Glauber dynamics of the Ising ferromagnet on the anisotropic triangular lattice

Every site of the anisotropic triangular lattice (each site has 4 slanted bonds and 2 horizontal bonds) has a spin + or −. A configuration's weight has a factor 4/3 per slanted bond with equal spins and 10/9 per horizontal bond with equal spins. At rate 1 each site is redrawn given the rest. Bound the generator's least nonzero decay rate Δ, for all large periodic systems whose sides are multiples of 6 cells.

All bounds and ranges are rounded outwards (lower limits down, upper ones up). The percentage width comes from the printed bounds.

Dobrushin's bound. A one-site difference between two coupled copies heals at rate 1. It spreads to a neighbour no faster than its influence, the total variation by which it changes that neighbour's law. So Δ ≥ 1 − Σ influence. Throughout, outside neighbours are treated as independent, even if shared or adjacent, which only adds cases. A site's law, as one neighbour (the partner) changes, with one row for each value of its odds:
other neighbours | odds +:− without the partner | P(+) if the partner is +, − | influence (decimals rounded up)
slanted bond (largest only):
slanted +++, horizontal −− | 48:25 | 64/89, 36/61 | 700/5429
slanted ++−, horizontal ++ | 400:243 | 1600/2329, 100/181 | 0.1346
slanted ++−, horizontal +− | 4:3 | 16/25, 1/2 | 7/50
slanted ++−, horizontal −− | 27:25 | 36/61, 81/181 | 0.1427
slanted +−−, horizontal ++ | 25:27 | 100/181, 25/61 | 0.1427
slanted +−−, horizontal +− | 3:4 | 1/2, 9/25 | 7/50
slanted +−−, horizontal −− | 243:400 | 81/181, 729/2329 | 0.1346
slanted −−−, horizontal ++ | 25:48 | 25/61, 25/89 | 700/5429
horizontal bond (largest only):
slanted ++++, horizontal − | 128:45 | 256/337, 64/89 | 0.0406
slanted +++−, horizontal + | 160:81 | 1600/2329, 16/25 | 0.0470
slanted +++−, horizontal − | 8:5 | 16/25, 36/61 | 76/1525
slanted ++−−, horizontal + | 10:9 | 100/181, 1/2 | 19/362
slanted ++−−, horizontal − | 9:10 | 1/2, 81/181 | 19/362
slanted +−−−, horizontal + | 5:8 | 25/61, 9/25 | 76/1525
slanted +−−−, horizontal − | 81:160 | 9/25, 729/2329 | 0.0470
slanted −−−−, horizontal + | 45:128 | 25/89, 81/337 | 0.0406
With the largest influences rounded up, 1 − (4·0.1427 + 2·19/362) gives Δ ≥ 0.324.

Pairs. Minus the generator is a sum H of projectors hₓ = 1 − (conditional average over site x), which commute unless adjacent, so H² ≥ H + Σ{h,h′} over bonds. Also {h,h′} ≥ −c(h + h′), with c the two sites' maximal correlation given the rest. The largest distinct values:
bond | their odds without each other | joint weights | c²
slanted | 27:25, 27:25 | [[2916,2025], [2025,2500]] | 3189375²/(4941·4525·4941·4525) = 0.02035
horizontal | 10:9, 10:9 | [[100,81], [81,81]] | 1539²/(181·162·181·162) = 361/131044
So the largest c on each bond equals the largest influence, and this gains nothing on Dobrushin.

The coefficient of h may depend on the other sites, which h leaves alone. An exact check shows {h,h′} + ah + a′h′ ≥ 0 with these a, listed by the site's odds without its partner, for partner +, −:
slanted bond: 6400:2187 → 0.144, 0.099; 64:27 → 0.143, 0.112; 400:243 → 0.151, 0.126; 243:400 → 0.126, 0.151; 2187:6400 → 0.099, 0.144; 48:25 → 0.142, 0.124; 4:3 → 0.147, 0.136; 27:25 → 0.141, 0.145; 25:27 → 0.145, 0.141; 25:48 → 0.124, 0.142; 27:64 → 0.112, 0.143; 3:4 → 0.136, 0.147
horizontal bond: 2560:729 → 0.037, 0.037; 128:45 → 0.042, 0.041; 160:81 → 0.048, 0.047; 729:2560 → 0.037, 0.037; 8:5 → 0.05, 0.051; 10:9 → 0.054, 0.052; 9:10 → 0.052, 0.054; 81:160 → 0.047, 0.048; 45:128 → 0.041, 0.042; 5:8 → 0.051, 0.05
Over its bonds, a site's a add up, for example, to 0.112 + 3·0.147 + 0.047 + 0.05 = 0.65 amid slanted +++−, horizontal +−; 2·0.126 + 2·0.145 + 2·0.054 = 0.65 amid slanted ++−−, horizontal ++; 2·0.136 + 2·0.136 + 0.052 + 0.052 = 0.648 amid slanted ++−−, horizontal +−; 0.124 + 3·0.141 + 2·0.051 = 0.649 amid slanted +++−, horizontal −−; 2·0.126 + 2·0.145 + 2·0.054 = 0.65 amid slanted ++−−, horizontal −−; 3·0.141 + 0.124 + 2·0.051 = 0.649 amid slanted +−−−, horizontal ++; 0.112 + 3·0.147 + 0.047 + 0.05 = 0.65 amid slanted +−−−, horizontal +−; 4·0.143 + 0.037 + 0.042 = 0.651 amid slanted −−−−, horizontal +−. The largest possible sum is 0.651, so Δ ≥ 0.349.

Clusters. A semidefinite program shares the products in H² among the bonds and the connected sets of k sites, so that each set's Σb{h,h′} + Σah is ≥ 0 for every boundary. Then Δ ≥ 1 − Σa, summed over the sets that contain a site.
k | shapes | boundary cases | Δ ≥ (each a constant) | Δ ≥ (each a depends on the neighbours) | unknowns in the latter | seconds
2 | 2 | 133 | 0.324 | 0.353 | 44 | 0.09
3 | 4 | 2394 | 0.334 | 0.363 | 274 | 5
Without the positive products of non-neighbours, k = 3 gives 0.362.

Upper bound. Δ ≤ ⟨H²⟩/⟨H⟩ for any test function. Take Σεₓuₓ, with u = 1, −1 on +, − and ε of one sign. With dₓ = hₓuₓ, the ratio is 1 + 2Σ_bonds Re(ε*ε′)⟨dd′⟩/Σ_sites |ε|²⟨d²⟩. Each average lies between its extremes over all boundary conditions of a surrounding patch:
patch | ⟨d²⟩ | ⟨dd′⟩ slanted | ⟨dd′⟩ horizontal | Δ ≤
10 sites (0.02 s) | 0.873 to 0.913 | −0.122 to −0.113 | −0.0444 to −0.0404 | 0.417
14 sites (0.04 s) | 0.887 to 0.907 | −0.122 to −0.115 | −0.0437 to −0.0421 | 0.400
20 sites (0.7 s) | 0.897 to 0.904 | −0.121 to −0.118 | −0.0436 to −0.0426 | 0.384
Per cell, the last is 1 + (−4·0.118 − 2·0.0426)/(0.904). So 0.363 ≤ Δ ≤ 0.384, a width of 5.5% of the upper bound.